Exactly solvable pieces for the mixed-spin (1/2, 5/2) Heisenberg model on the line graph of the prismatic pentagonal lattice, J = (2/3, 1, 1/2, 1/3, 1/3)

Spins 1/2 (A and B sites) and 5/2 (C sites) sit on the infinite line graph of the prismatic pentagonal lattice (a site on each of its bonds, with two sites joined if those bonds meet). Its 2D cell has five sites (A, B1, B2, C1, C2), and C1(−1,1) is C1 shifted by (−1,1) cells. Each cell's twelve bonds form five symmetry classes:
class 1, J₁ = 2/3: B1–C1(−1,1), B1–C2(0,1), B2–C1, B2–C2 (making chains)
class 2, J₂ = 1: C1–C2, C1–C2(1,0) (making chains)
class 3, J₃ = 1/2: A–B1, A–B1(−1,0), A–B2, A–B2(−1,0) (making one-dimensional strands)
class 4, J₄ = 1/3: B1–B2 (making dimers)
class 5, J₅ = 1/3: A–A(1,0) (making chains)
H = Σ J Sᵢ·Sⱼ counts each bond once, with ħ = 1. Bound the ground-state energy per site, e.

Decimal bounds are rounded outwards (lower ones down, upper ones up). Gaps and percentages come from the printed numbers.

Let cₖ be the mean of ⟨S·S⟩ over class k. The classes have 4/5, 2/5, 4/5, 1/5 and 1/5 bonds per site, so e = (8/15)c₁ + (2/5)c₂ + (2/5)c₃ + (1/15)c₄ + (1/15)c₅. An operator inequality on a small piece, averaged over its symmetry copies, constrains c₁, c₂, c₃, c₄ and c₅ in any state. Minimizing e under such constraints gives a lower bound. A piece's sites are numbered as listed, and a sum of spins shares its letter with its quantum number.

Single bonds allow −7/4 ≤ c₁ ≤ 5/4 for spins 1/2 and 5/2, −35/4 ≤ c₂ ≤ 25/4 for spins 5/2 and 5/2 and −3/4 ≤ c₃, c₄, c₅ ≤ 1/4 for spins 1/2 and 1/2, so e ≥ −29/6, with the optimum c = (−7/4, −35/4, −3/4, −3/4, −3/4).

Stars.
(a) On the four-arm star {A, B1, B2, B1(−1,0), B2(−1,0)}, K = S₂+S₃+S₄+S₅ and T = S₁+K give S₁·K = (1/2)T(T+1) − (1/2)K(K+1) − 3/8, with minimum −3/2 at (K, T) = (2, 3/2) (next −1 at (1, 1/2), then 0 at (0, 1/2)). Its four bonds of class 3 give 4c₃ ≥ −3/2, which the last optimum's −3 violates.
(b) On the four-arm star {C1, B2, B1(1,−1), C2, C2(1,0)}, K = S₂+S₃+S₄+S₅ and T = S₁+K give S₁·K = (1/2)T(T+1) − (1/2)K(K+1) − 35/8, with minimum −35/2 at (K, T) = (6, 7/2) (next −15 at (5, 5/2), then −13 at (6, 9/2)). Its bonds 1–2, 1–3 (class 1) and 1–4, 1–5 (class 2) give 2c₁ + 2c₂ ≥ −35/2, which the last optimum's −21 violates.
(c) On the five-arm star {B1, A, B2, A(1,0), C2(0,1), C1(−1,1)}, K = S₂+…+S₆ and T = S₁+K give S₁·K = (1/2)T(T+1) − (1/2)K(K+1) − 3/8, with minimum −15/4 at (K, T) = (13/2, 6) (next −13/4 at (11/2, 5), then −11/4 at (9/2, 4)). Its bonds 1–5, 1–6 (class 1), 1–2, 1–4 (class 3) and 1–3 (class 4) give 2c₁ + 2c₃ + c₄ ≥ −15/4, which the last optimum's −23/4 violates.
(d) On the six-arm star {A, B1, B2, A(1,0), A(−1,0), B1(−1,0), B2(−1,0)}, K = S₂+…+S₇ and T = S₁+K give S₁·K = (1/2)T(T+1) − (1/2)K(K+1) − 3/8, with minimum −2 at (K, T) = (3, 5/2) (next −3/2 at (2, 3/2), then −1 at (1, 1/2)). Its bonds 1–2, 1–3, 1–6, 1–7 (class 3) and 1–4, 1–5 (class 5) give 4c₃ + 2c₅ ≥ −2, which the last optimum's −9/2 violates.
By (a), (b), (c) and (d), e = (1/30)(4c₃) + (1/5)(2c₁ + 2c₂) + (1/15)(2c₁ + 2c₃ + c₄) + (1/30)(4c₃ + 2c₅) ≥ −1/20 − 7/2 − 1/4 − 1/15 = −58/15, now at c = (−5/4, −15/2, −3/8, −1/2, −1/4).

Simplices.
(e) On the triangle {B2, C1, C2}, T = S₁+S₂+S₃ gives S₁·S₂ + S₁·S₃ + S₂·S₃ = (1/2)T(T+1) − 73/8, with minimum −35/4 at T = 1/2 (next −29/4 at 3/2, then −19/4 at 5/2). Its bonds 1–2, 1–3 (class 1) and 2–3 (class 2) give 2c₁ + c₂ ≥ −35/4, which the last optimum's −10 violates.
(f) On the triangle {A, B2, A(1,0)}, T = S₁+S₂+S₃ gives S₁·S₂ + S₁·S₃ + S₂·S₃ = (1/2)T(T+1) − 9/8, with minimum −3/4 at T = 1/2 (next 3/4 at 3/2). Its bonds 1–2, 2–3 (class 3) and 1–3 (class 5) give 2c₃ + c₅ ≥ −3/4, which the last optimum's −1 violates.
(g) The triangle {A, B1, B2} has the levels of (f). Its bonds 1–2, 1–3 (class 3) and 2–3 (class 4) give 2c₃ + c₄ ≥ −3/4, which the last optimum's −5/4 violates.
The new optimum also rests on a piece of an earlier kind.
(h) On the two-arm star {C1, C2, C2(1,0)}, K = S₂+S₃ and T = S₁+K give S₁·K = (1/2)T(T+1) − (1/2)K(K+1) − 35/8, with minimum −15 at (K, T) = (5, 5/2) (next −25/2 at (4, 3/2), then −23/2 at (5, 7/2)). Its two bonds of class 2 give 2c₂ ≥ −15, which the last optimum's −15 just meets.
By (h), (a), (e), (f) and (g), e = (1/15)(2c₂) + (1/30)(4c₃) + (4/15)(2c₁ + c₂) + (1/15)(2c₃ + c₅) + (1/15)(2c₃ + c₄) ≥ −1 − 1/20 − 7/3 − 1/20 − 1/20 = −209/60, now at c = (−5/8, −15/2, −3/8, 0, 0).

Complete multipartite pieces gain nothing, as c = (−5/8, −15/2, −3/8, 0, 0) still satisfies both inequalities kept for these pieces: 2c₃ + c₄ + c₅ ≥ −2, from equal weights on the square {A, B1, B2, A(1,0)} (opposite corners first); and 4c₃ ≥ −2, from equal weights on the square {A, A(1,0), B1, B2} (opposite corners first).

Pieces with weighted inner bonds.
(i) On the tailed triangle {C1, C2(1,0), B2, C2}, K = S₃+S₄, L = S₂+K and T = S₁+L give 6S₁·L + 5S₃·S₄ = 3T(T+1) − 3L(L+1) + (5/2)K(K+1) − 50, with minimum −365/4 at (K, L, T) = (2, 9/2, 2) and (3, 11/2, 3) (next −305/4 at (2, 7/2, 1) and (3, 9/2, 2)). Its bonds 1–3, 3–4 (class 1) and 1–2, 1–4 (class 2), counted with their weights, give 11c₁ + 12c₂ ≥ −365/4, which the last optimum's −775/8 violates.
(j) On the bow tie {A, B1, B2, B1(−1,0), B2(−1,0)}, K = S₂+S₃, L = S₄+S₅, M = K+L and T = S₁+M give 2S₁·M + S₄·S₅ + S₂·S₃ = T(T+1) − M(M+1) + (1/2)L(L+1) + (1/2)K(K+1) − 9/4, with minimum −5/2 at (K, L, M, T) = (0, 1, 1, 1/2) and (1, 1, 2, 3/2) (next −3/2 at (0, 0, 0, 1/2) and (1, 1, 1, 1/2)), up to swapping like groups of sites. Its bonds 1–2, 1–3, 1–4, 1–5 (class 3) and 2–3, 4–5 (class 4), counted with their weights, give 8c₃ + 2c₄ ≥ −5/2, which the last optimum's −3 violates.
(k) On the bow tie {C1, B2, C2, B1(1,−1), C2(1,0)}, K = S₂+S₃, L = S₄+S₅, M = K+L and T = S₁+M give 6S₁·M + 5S₄·S₅ + 5S₂·S₃ = 3T(T+1) − 3M(M+1) + (5/2)L(L+1) + (5/2)K(K+1) − 295/4, with minimum −185/2 at (K, L, M, T) = (2, 2, 4, 3/2), (2, 3, 5, 5/2) and (3, 3, 6, 7/2) (next −155/2), up to swapping like groups of sites. Its bonds 1–2, 1–4, 2–3, 4–5 (class 1) and 1–3, 1–5 (class 2), counted with their weights, give 22c₁ + 12c₂ ≥ −185/2, which the last optimum's −415/4 violates.
(l) On the 7-site piece {A, A(1,0), B1, B2, A(−1,0), B1(−1,0), B2(−1,0)}, K = S₃+S₄, L = S₂+K, M = S₆+S₇, N = S₅+M, P = L+N and T = S₁+P give 3S₁·P + S₅·M + S₂·K = (3/2)T(T+1) − (3/2)P(P+1) + (1/2)N(N+1) − (1/2)M(M+1) + (1/2)L(L+1) − (1/2)K(K+1) − 15/8, with minimum −5 at (K, L, M, N, P, T) = (1, 1/2, 1, 1/2, 1, 1/2), (1, 1/2, 1, 3/2, 2, 3/2) and (1, 3/2, 1, 3/2, 3, 5/2) (next −4 at (0, 1/2, 1, 1/2, 1, 1/2) and (0, 1/2, 1, 3/2, 2, 3/2)), up to swapping like groups of sites. Its bonds 1–3, 1–4, 1–6, 1–7, 2–3, 2–4, 5–6, 5–7 (class 3) and 1–2, 1–5 (class 5), counted with their weights, give 16c₃ + 6c₅ ≥ −5, which the last optimum's −6 violates.
(m) On the 7-site piece {A, B1, B2, A(1,0), A(−1,0), B1(−1,0), B2(−1,0)}, K = S₂+S₃+S₄, L = S₅+S₆+S₇, M = K+L and T = S₁+M give 3S₁·M + S₅·S₆ + S₅·S₇ + S₆·S₇ + S₂·S₃ + S₂·S₄ + S₃·S₄ = (3/2)T(T+1) − (3/2)M(M+1) + (1/2)L(L+1) + (1/2)K(K+1) − 27/8, with minimum −9/2 at (K, L, M, T) = (1/2, 1/2, 1, 1/2), (1/2, 3/2, 2, 3/2) and (3/2, 3/2, 3, 5/2) (next −3 at (1/2, 3/2, 1, 1/2) and (3/2, 3/2, 2, 3/2)), up to swapping like groups of sites. Its eight class-3, two class-4 and two class-5 bonds, counted with their weights, give 16c₃ + 2c₄ + 6c₅ ≥ −9/2, which the last optimum's −6 violates.
By (i), (j), (k), (l) and (m), e = (1/55)(11c₁ + 12c₂) + (1/36)(8c₃ + 2c₄) + (1/66)(22c₁ + 12c₂) + (1/180)(16c₃ + 6c₅) + (1/180)(16c₃ + 2c₄ + 6c₅) ≥ −73/44 − 5/72 − 185/132 − 1/36 − 1/40 = −3151/990, now at c = (−5/44, −15/2, −3/8, 1/4, 1/6).

Trial states give upper bounds.
Point the spins in a plane, with A at 0°, B1 at 180°, B2 at 180°, C1 at 90°, C2 at 280°, and turn them by 0° and 355° per cell along the two axes. Then c₁ = (5/16)cos 90° + (5/8)cos 95° + (5/16)cos 100°, c₂ = (25/4)cos 170°, c₃ = (1/4)cos 180°, c₄ = (1/4)cos 0° and c₅ = (1/4)cos 0°, so e ≤ −2.5866.
Put B1, B2 and C2 down and A and C1 up in every cell. Then 2 of 4, 2 of 2, 4 of 4, 0 of 1 and 0 of 1 bonds are antiparallel, so c = (0, −25/4, −1/4, 1/4, 1/4) and e ≤ −77/30 < −2.5666.
On each antiparallel bond, with i up and j down, now apply exp(−2iθ SˣᵢSʸⱼ), and write s = sin θ, u = cos θ. These gates commute, and a partner of spin S shortens a site's mean spin by u^(2S). Summing 2S over a site's partners gives m = 4 (A), 7 (B1, B2), 12 (C1) and 10 (C2). With g = uᵐ⁻¹, a gated bond's ⟨S·S⟩ is multiplied by gᵢgⱼ + s(gᵢ + gⱼ), and any other's by u^(2S) for each partner that its ends don't share:
  c₁ = (5/8)u⁷ − (5/8)u¹⁷ − (5/8)su⁶ − (5/8)su¹¹
  c₂ = −(25/4)u²⁰ − (25/4)su⁹ − (25/4)su¹¹
  c₃ = −(1/4)u⁹ − (1/4)su³ − (1/4)su⁶
  c₄ = (1/4)u¹⁰
  c₅ = (1/4)u⁴
At s = 0.1, c ≈ (−0.09021, −6.84114, −0.28783, 0.23775, 0.24502) and e ≤ −2.8675.

Each row keeps the pieces above it, except in the last column. Gaps run from the exact fractions above to the −2.8675 of the gated state, relative to its magnitude.
pieces added | inequalities kept for these pieces (the strongest for each left side) | e ≥ | gap | e ≥ from these and single bonds
single bonds | 10 | −4.8334 | 69% | −4.8334
stars | 22 | −3.8667 | 35% | −3.8667
simplices | 4 | −3.4834 | 21% | −3.6667
complete multipartite pieces | 2 | −3.4834 | 21% | −4.7000
pieces with weighted inner bonds | 173 | −3.1829 | 11% | −3.1829
The last column also rests on:
  for simplices, e = (2/15)c₂ + (1/15)(−c₅) + (4/15)(2c₁ + c₂) + (2/15)(2c₃ + c₅) + (1/15)(2c₃ + c₄) ≥ −7/6 − 1/60 − 7/3 − 1/10 − 1/20 = −11/3
  for complete multipartite pieces, e = (8/15)c₁ + (2/5)c₂ + (1/15)(2c₃ + c₄ + c₅) + (1/15)(4c₃) ≥ −14/15 − 7/2 − 2/15 − 2/15 = −47/10
Of the inequalities kept in all rows together, 186 aren't printed above, as no bound in the table needs them.

So −3.1829 ≤ e ≤ −2.8675. The gated state leaves slack 8.1640 in (i), 0.6729 in (j), 8.4217 in (k), 1.8648 in (l) and 1.8403 in (m). Multiplied by 1/55, 1/36, 1/66, 1/180 and 1/180, that is 47.1%, 5.9%, 40.5%, 3.3% and 3.2% of the gap of 0.3154. With e ≤ −2.8675, single bonds and the lettered inequalities force −1.656 ≤ c₁ ≤ 0.478; −7.500 ≤ c₂ ≤ −4.672; c₃ ≥ −0.375.

Varying J₃ alone also uses:
  2c₅ ≥ −1, from equal weights on the two-arm star {A, A(1,0), A(−1,0)}
The bound is then a broken line:
J₃ | optimal c | e ≥
0 to 1/3 | (−5/44, −15/2, 0, −3/4, −1/2) | −415/132
1/3 to 4/9 | (−5/44, −15/2, −1/4, −1/4, 0) | −677/220 − (1/5)J₃
4/9 to 2 | (−5/44, −15/2, −3/8, 1/4, 1/6) | −1201/396 − (3/10)J₃